Lehmann's bounds on four ¹Σ⁺ levels of LiHe₂⁵⁺ (line with spacings R and 2R, R = 1 bohr)

Two electrons move in the continuum around fixed nuclei: He(1), He(2) and Li lie on a line in that order, with spacings R and 2R, where R = 1. In atomic units Ĥ = h₁ + h₂ + 1/r₁₂, with h = −∇²/2 − 2/r_He(1) − 2/r_He(2) − 3/r_Li. Energies omit the nuclear repulsion, 4/1 + 6/2 + 6/3 = 9. The point group is C∞v, of whose rotations about the z axis only multiples of 45° are used to sort the states. In the sector ¹Σ⁺ (totally symmetric), the levels are E₀ ≤ E₁ ≤ …, with each multiplet counted once. Enclose the lowest few together.

Energy bounds are rounded outwards (lower ones and ρ down, upper ones up), and certified gaps are rounded up. Heights above E₀ and their percentages come from the printed bounds.

The states of h below −1.58 are counted by the eigenvalues above 1 of its Birman–Schwinger kernel. Expanding that in 1518 Sturmians, with a bound on the rest, shows that eigenvalue number 18 is at most 0.974, so there are only 17: 7×σ + 4×π + δ. Gaussian orbitals |i⟩ approximate those, and 5×σ + 3×π + δ more allow for correlation. Bounds on their residuals prove h ≥ Σ eᵢ|i⟩⟨i| − 1.58(1 − P), where P projects on all 30. These are the main ones used below, with their radius about the centre of charge, their mean inverse distance from each kind of centre (which shows where they sit) and their e:

orbital | √⟨r²⟩ | ⟨1/r_He(1)⟩ | ⟨1/r_He(2)⟩ | ⟨1/r_Li⟩ | e
1σ | 1.49 | 0.35 | 0.54 | 2.92 | −6.199
2σ | 1.21 | 1.48 | 1.87 | 0.50 | −5.668
3σ | 1.48 | 1.57 | 1.25 | 0.52 | −3.990
4σ | 1.8 | 0.62 | 0.96 | 0.73 | −2.733
5σ | 2.5 | 0.35 | 0.43 | 0.79 | −2.351

Without repulsion a configuration has its bare energy, the sum of its e. A state with an electron outside P is only known to lie above −6.199 − 1.58 = −7.779, a ceiling on every bound from these orbitals. Bazley's projection restores part of the repulsion: by Cauchy–Schwarz, 1/r₁₂ is at least the operator that is (Q r₁₂ Q)⁻¹ on a set Q of configurations and 0 elsewhere, so that replacement lowers every level.

Alone in Q, a configuration is lifted by 1/⟨r₁₂⟩, which is less than its true ⟨1/r₁₂⟩, while the others stay at their bare energies. The lowest few are:

sector | configuration | bare | ⟨r₁₂⟩ | bare + 1/⟨r₁₂⟩ | ⟨1/r₁₂⟩
¹Σ⁺ | (1σ)² | −6.199 − 6.199 = −12.398 | 0.7898 | −11.13 | 1.80
¹Σ⁺ | 1σ 2σ | −6.199 − 5.668 = −11.867 | 2.299 | −11.43 | 0.543
¹Σ⁺ | (2σ)² | −5.668 − 5.668 = −11.336 | 1.056 | −10.39 | 1.30
¹Σ⁺ | 1σ 3σ | −6.199 − 3.990 = −10.189 | 2.429 | −9.78 | 0.548
¹Σ⁺ | 2σ 3σ | −5.668 − 3.990 = −9.658 | 1.069 | −8.72 | 1.31
¹Σ⁺ | 1σ 4σ | −6.199 − 2.733 = −8.932 | 2.061 | −8.45 | 0.725
¹Σ⁺ | 1σ 5σ | −6.199 − 2.351 = −8.550 | 1.793 | −7.99 | 0.791

That projection supplies a ρ ≤ Eₙ. Take the lowest n Ritz functions ψ of K correlated Gaussians, with upper bounds λ and residuals r = (Ĥ − λ)ψ. If their matrix of (Ĥ − x)(Ĥ − ρ) has k negative eigenvalues, then at least k levels lie between x and ρ, so Eₙ₋ₖ > x. That is Lehmann's bound. Even with half its kinetic energy, h is certified to stay above −12.9. So with T the electrons' kinetic energy and any s > 0, Ĥ + c ≥ (T + s)/2 for c = 25.8 + s/2. Dividing the product by Ĥ + c gives a weighted bound, in which (ρ + c)μ takes the place of ‖r‖² when x is near λ, for a certified μ ≥ 2⟨r|(T + s)⁻¹|r⟩. For comparison, "one by one" estimates the gap from applying that to single functions from the top down, each taking as its ρ the better of the result for the level above and Bazley's bound on it.

¹Σ⁺ has 12·13/2 (σ⊗σ) + 7·8/2 (π⊗π) + 2·3/2 (δ⊗δ) = 109 configurations. With Q made from the lowest orbitals:

orbitals | size of Q | E₀ ≥ | E₁ ≥ | E₂ ≥ | E₃ ≥ | E₄ ≥
1 | 1 | −11.867 | −11.336 | −11.132 | −10.189 | −9.658
2 | 3 | −11.478 | −11.003 | −10.344 | −10.189 | −9.658
3 | 6 | −11.468 | −10.987 | −10.317 | −9.738 | −8.932
5 | 7 | −11.467 | −10.986 | −10.312 | −9.738 | −8.932
8 | 13 | −11.466 | −10.968 | −10.274 | −9.720 | −8.691
12 | 25 | −11.462 | −10.939 | −10.269 | −9.708 | −8.673
17 | 39 | −11.461 | −10.934 | −10.263 | −9.702 | −8.651
23 | 63 | −11.457 | −10.914 | −10.228 | −9.696 | −8.643
30 | 109 | −11.454 | −10.810 | −10.191 | −9.681 | −8.573

Take n = 4, ρ = −8.573, s = 5 and c = 28.3. In brackets is each Ritz value's gap to its weighted lower bound, with both rounded outwards:

K | λ₀ | λ₁ | λ₂ | λ₃ | seconds
8 | −11.043 (8.597) | −10.446 (5.029) | −9.774 (5.153) | −9.155 (4.626) | 0.4
16 | −11.354 (1.683) | −10.575 (1.816) | −10.004 (2.226) | −9.520 (2.405) | 0.8
32 | −11.417 (0.310) | −10.637 (0.372) | −10.092 (0.601) | −9.615 (1.057) | 1.7
64 | −11.435 (0.047) | −10.652 (0.070) | −10.113 (0.157) | −9.645 (0.197) | 4.2
128 | −11.4380 (0.0056) | −10.6555 (0.0081) | −10.118 (0.020) | −9.650 (0.023) | 13
256 | −11.43830 (0.00049) | −10.65584 (0.00073) | −10.1190 (0.0019) | −9.6507 (0.0024) | 51

At K = 256, the certified gaps compare with the estimates from the matrix's diagonal alone:

level | ‖r‖²/(ρ − λ) | unweighted gap | μ(ρ + c)/(ρ − λ) | weighted gap | one by one
E₀ | 1.03/2.86530 ≈ 0.36 | 0.37 | 7.02×10⁻⁵·19.727/2.86530 ≈ 0.00048 | 0.00049 | 0.0016
E₁ | 1.35/2.08284 ≈ 0.65 | 0.68 | 7.62×10⁻⁵·19.727/2.08284 ≈ 0.00072 | 0.00073 | 0.0026
E₂ | 0.550/1.5460 ≈ 0.36 | 0.63 | 0.000137·19.727/1.5460 ≈ 0.0017 | 0.0019 | 0.0055
E₃ | 1.20/1.0777 ≈ 1.1 | 0.83 | 0.000128·19.727/1.0777 ≈ 0.0023 | 0.0024 | 0.0023

level | leading configurations (uncertified) | best enclosure | height above E₀
E₀ | 1σ 2σ 87%, (1σ)² 10% | [−11.43879, −11.43830] | —
E₁ | (1σ)² 85%, 1σ 2σ 9% | [−10.65657, −10.65584] | [0.78173, 0.78295] (±0.078%)
E₂ | (2σ)² 96% | [−10.1209, −10.1190] | [1.31740, 1.31979] (±0.091%)
E₃ | 1σ 3σ 93% | [−9.6531, −9.6507] | [1.78520, 1.78809] (±0.081%)